Testing a local energy checked on a grid for a linear-plus-quadratic potential in three dimensions

(a) A particle in three dimensions has H = −∇² + V with V = 4r² − r (ħ²/2m = 1). E₀ is its lowest energy. The ground state has no node, so work among radial states. Here ∇²ψ = ψ″ + 2ψ′/r, with weight r². Let C be the least value of Hξ/ξ at r = 1, 2 and 3, where ξ > 0 has −ξ′/ξ = r. Prove or refute the claim E₀ ≥ C.
(b) As in (a), with V = 9r² − r and −ξ′/ξ = 2r.

Bounds are rounded outwards (lower ones down, upper ones up). Gaps and percentages come from the rounded numbers as printed.

(a) The local energy is 4r² − r + 3 − r² = 3r² − r + 3, with the values
  r = 1: 3 − 1 + 3 = 5
  r = 2: 12 − 2 + 3 = 13
  r = 3: 27 − 3 + 3 = 27
so C = 5. But as r → 0 it tends to 3, which is lower, so Barta's inequality with ξ does not give C.

For real W(r), integrating ‖ψ′ + Wψ‖² by parts gives H = A†A + U, with A = d/dr + W and U = V + div W − W², where div W = W′ + 2W/r (it is enough to treat ψ that vanish near r = 0). As A†A ≥ 0, E₀ ≥ inf U, and a number lies under U if the difference can be written with no negative term. With W = ar, U = (4 − a²)r² − r + 3a, and inf U is largest near a = 1.86. For W = 11r/6,
  div W = 11/2 and W² = 121r²/36
  U = 23r²/36 − r + 11/2
  U − 235/46 = 23r²/36 − r + 9/23 = (23/36)(r − 18/23)² ≥ 0
so E₀ ≥ 235/46 > 5.1086. That exceeds C, so the claim is true here.

Upper bound. The mean energy of any trial state is at least E₀. The state ψ = e^(−a²r²/2) has ⟨rⁿ⁺²⟩/⟨rⁿ⟩ = (n + 3)/(2a²) and ⟨r⟩ = 2/(√π·a), and kinetic energy 3a²/2. So ⟨H⟩ = 3a²/2 + 6/a² − 2/(√π·a), which has a minimum near a = 1.37, and a = 11/8 gives E₀ ≤ 363/128 + 384/121 − 16/(11√π) < 5.1889.

So 5.1086 ≤ E₀ ≤ 5.1889, a gap of 1.5% of the zero-point energy (5.25). Numerically (uncertified) E₀ ≈ 5.18794. On the same scale the lower bound misses it by 1.5%, and the upper by 0.018%. C = 5 lies below the numerical E₀ by 3.6% of that scale.

(b) The local energy is 9r² − r + 6 − 4r² = 5r² − r + 6, with the values
  r = 1: 5 − 1 + 6 = 10
  r = 2: 20 − 2 + 6 = 24
  r = 3: 45 − 3 + 6 = 48
so C = 10. But as r → 0 it tends to 6, which is lower, so Barta's inequality with ξ does not give C.

The state ψ = e^(−a²r²/2) has ⟨rⁿ⁺²⟩/⟨rⁿ⟩ = (n + 3)/(2a²) and ⟨r⟩ = 2/(√π·a), and kinetic energy 3a²/2. So ⟨H⟩ = 3a²/2 + 27/(2a²) − 2/(√π·a), which has a minimum near a = 1.70, and a = 5/3 gives E₀ ≤ 25/6 + 243/50 − 6/(5√π) = 677/75 − 6/(5√π) < 8.350. That is less than C, so the claim is false.

A valid lower bound. With W = ar, U = (9 − a²)r² − r + 3a, and inf U is largest near a = 2.88. For W = 23r/8,
  div W = 69/8 and W² = 529r²/64
  U = 47r²/64 − r + 69/8
  U − 3115/376 = 47r²/64 − r + 16/47 = (47/64)(r − 32/47)² ≥ 0
so E₀ ≥ 3115/376 > 8.284.

So 8.284 ≤ E₀ ≤ 8.350, a gap of 0.79% of the zero-point energy (8.37). Numerically (uncertified) E₀ ≈ 8.3423. On the same scale the lower bound misses it by 0.70%, and the upper by 0.092%. C = 10 lies above the numerical E₀ by 20% of that scale.